A massless particle in a potential that changes its power: local-energy bounds for a nonlocal operator

In the continuum in three dimensions (ħ = c = 1), H = |p| + V(r), where |p| = √(−∇²) and V = 0.5√(1 + r⁴). Bound the lowest level E for ℓ = 0, ℓ = 1 and ℓ = 3. Gaps are relative to the kinetic energy.

Bounds are rounded outwards (lower ones down, upper ones up). Gaps come from the printed numbers.

Dividing out r^ℓ turns each sector into the radial problem in D = 3 + 2ℓ dimensions. The kernel of |p| is negative off the diagonal, so Barta's inequality survives: E ≥ inf L, with L = V + (|p|ψ)/ψ, for any positive ψ. Take ψ = z^h Q(z), with z = a²/(a² + r²), h = (D + 1)/2 and a polynomial Q. Since z^h is the Poisson kernel, |p| acts on it by a derivative in a, and further derivatives give |p|z^(h+j) = z^h Tⱼ(z)/a, with T₀ = 2hz − 1 and Tⱼ₊₁ = Tⱼ + [Tⱼ/2 − (1 − z)(hTⱼ + zTⱼ′)]/(h + j). For each number of terms, a is chosen anew and linear programs choose Q, which is rounded to integers, and interval arithmetic proves each infimum. The tables show L at a few radii, the Ritz upper bound from the same functions, and the gap between the two bounds.

For ℓ = 0, D = 3, and the recursion starts with T₀ = −1 + 4z, T₁ = −1/4 − 2z + 6z², T₂ = −1/8 − z/2 − 3z² + 8z³ and T₃ = −5/64 − z/4 − 3z²/4 − 4z³ + 10z⁴.
- a = 1.5 and Q = 1 give L = V + (−2 + 8z)/3 ≥ 1.83, tightest at r ≈ 1.2. This ψ has ⟨|p|⟩ = 1 and ⟨V⟩ ≈ 1.32502.
- a = 2 and Q = 1 + 3230z give L = V + (−1617 − 12912z + 38760z²)/(4Q) ≥ 1.91, tightest at r ≈ 1.2.
- a = 3 and Q = 3 − 12z + 13z² give L = V + (−13 + 236z − 888z² + 832z³)/(24Q) ≥ 2.019, tightest at r ≈ 1.2.
- a = 2.5 and Q = 29 − 153z + 265z² − 118z³ give L = V + (−469 + 10208z − 51984z² + 82944z³ − 37760z⁴)/(80Q) ≥ 2.05, tightest at r ≈ 0.98 and 2.4.
- a = 2 and Q = 120 − 1088z + 3514z² − 3391z³ + 1064z⁴ − 12z⁵ give L ≥ 2.0745, tightest at r ≈ 2.8.
terms | L(0.2) | L(0.6) | L(1.2) | L(2.5) | L(6) | lower | upper | gap | lower bound's time
1 | 2.45 | 2.16 | 1.84 | 3.20 | 17.50 | 1.83 | 2.326 | 42% | 10 ms
2 | 2.34 | 2.15 | 1.91 | 3.02 | 16.06 | 1.91 | 2.102 | 16% | 0.3 s
3 | 2.223 | 2.118 | 2.020 | 2.044 | 18.21 | 2.019 | 2.1116 | 7.9% | 0.3 s
4 | 2.093 | 2.067 | 2.056 | 2.062 | 18.17 | 2.05 | 2.0848 | 3.0% | 0.3 s
6 | 2.0785 | 2.0760 | 2.0763 | 2.0894 | 17.61 | 2.0745 | 2.07919 | 0.40% | 0.4 s
With up to eight terms Ritz reaches 2.07916, which leaves a gap of 0.40% of the kinetic energy, itself about 1.17.

For ℓ = 1, D = 5, and the recursion starts with T₀ = −1 + 6z, T₁ = −1/6 − 2z + 8z², T₂ = −1/16 − 3z/8 − 3z² + 10z³ and T₃ = −1/32 − 3z/20 − 3z²/5 − 4z³ + 12z⁴.
- a = 2 and Q = 1 give L = V + (−1 + 6z)/2 ≥ 2.58, tightest at r ≈ 1.2. This ψ has ⟨|p|⟩ = 5/4 and ⟨V⟩ ≈ 2.1121.
- a = 1.5 and Q = 3 − 2z give L = V + (−16 + 132z − 96z²)/(9Q) ≥ 2.65, tightest at r ≈ 1.4.
- a = 3 and Q = 15 − 58z + 60z² give L = V + (−109 + 2202z − 7728z² + 7200z³)/(36Q) ≥ 2.782, tightest at r ≈ 1.3.
- a = 2.5 and Q = 11 − 60z + 106z² − 49z³ give L = V + (−975 + 24576z − 122976z² + 200960z³ − 94080z⁴)/(400Q) ≥ 2.811, tightest at r ≈ 1.1.
- a = 3 and Q = 284 − 2784z + 11000z² − 21768z³ + 21342z⁴ − 7687z⁵ give L ≥ 2.8295, tightest at r ≈ 1.0 and 2.0.
terms | L(0.25) | L(0.8) | L(1.5) | L(3) | L(8) | lower | upper | gap | lower bound's time
1 | 2.95 | 2.68 | 2.65 | 4.95 | 31.68 | 2.58 | 3.363 | 46% | 10 ms
2 | 2.77 | 2.79 | 2.68 | 4.81 | 31.56 | 2.65 | 2.943 | 17% | 0.1 s
3 | 3.028 | 2.854 | 2.791 | 3.417 | 32.19 | 2.782 | 2.8751 | 5.4% | 0.3 s
4 | 2.843 | 2.819 | 2.821 | 3.401 | 32.15 | 2.811 | 2.8379 | 1.6% | 0.3 s
6 | 2.8440 | 2.8318 | 2.8310 | 2.8718 | 32.30 | 2.8295 | 2.83229 | 0.16% | 1.1 s
With up to eight terms Ritz reaches 2.83204, which leaves a gap of 0.15% of the kinetic energy, itself about 1.71.

For ℓ = 3, D = 9, and the recursion starts with T₀ = −1 + 10z, T₁ = −1/10 − 2z + 12z², T₂ = −1/40 − z/4 − 3z² + 14z³ and T₃ = −1/112 − z/14 − 3z²/7 − 4z³ + 16z⁴.
- a = 2 and Q = 1 give L = V + (−1 + 10z)/2 ≥ 3.92, tightest at r ≈ 1.6. This ψ has ⟨|p|⟩ = 9/4 and ⟨V⟩ ≈ 2.0892.
- a = 3 and Q = 14 − 56z + 59z² give L = V + (−79 + 1898z − 6792z² + 6608z³)/(24Q) ≥ 4.078, tightest at r ≈ 1.6.
- a = 2.5 and Q = 18 − 114z + 227z² − 116z³ give L = V + (−3147 + 100670z − 559800z² + 1019760z³ − 519680z⁴)/(700Q) ≥ 4.099, tightest at r ≈ 0 and 1.7.
- a = 3 and Q = 219 − 3429z + 20029z² − 53793z³ + 65937z⁴ − 27237z⁵ give L ≥ 4.11498, tightest at r ≈ 2.7.
- With two terms the search removed under 15% of the error, so no bound is listed.
terms | L(0.3) | L(1) | L(2) | L(4) | L(10) | lower | upper | gap | lower bound's time
1 | 4.89 | 4.21 | 4.06 | 8.52 | 49.69 | 3.92 | 4.340 | 16% | 10 ms
3 | 4.456 | 4.164 | 4.108 | 8.922 | 50.15 | 4.078 | 4.1552 | 3.0% | 0.2 s
4 | 4.121 | 4.142 | 4.111 | 8.370 | 50.13 | 4.099 | 4.1218 | 0.87% | 0.3 s
6 | 4.11907 | 4.11827 | 4.11739 | 6.837 | 50.40 | 4.11498 | 4.11742 | 0.093% | 1.8 s
With up to eight terms Ritz reaches 4.11730, which leaves a gap of 0.089% of the kinetic energy, itself about 2.61.

The step from ℓ = 0 to ℓ = 1 is between 0.7503 and 0.7576.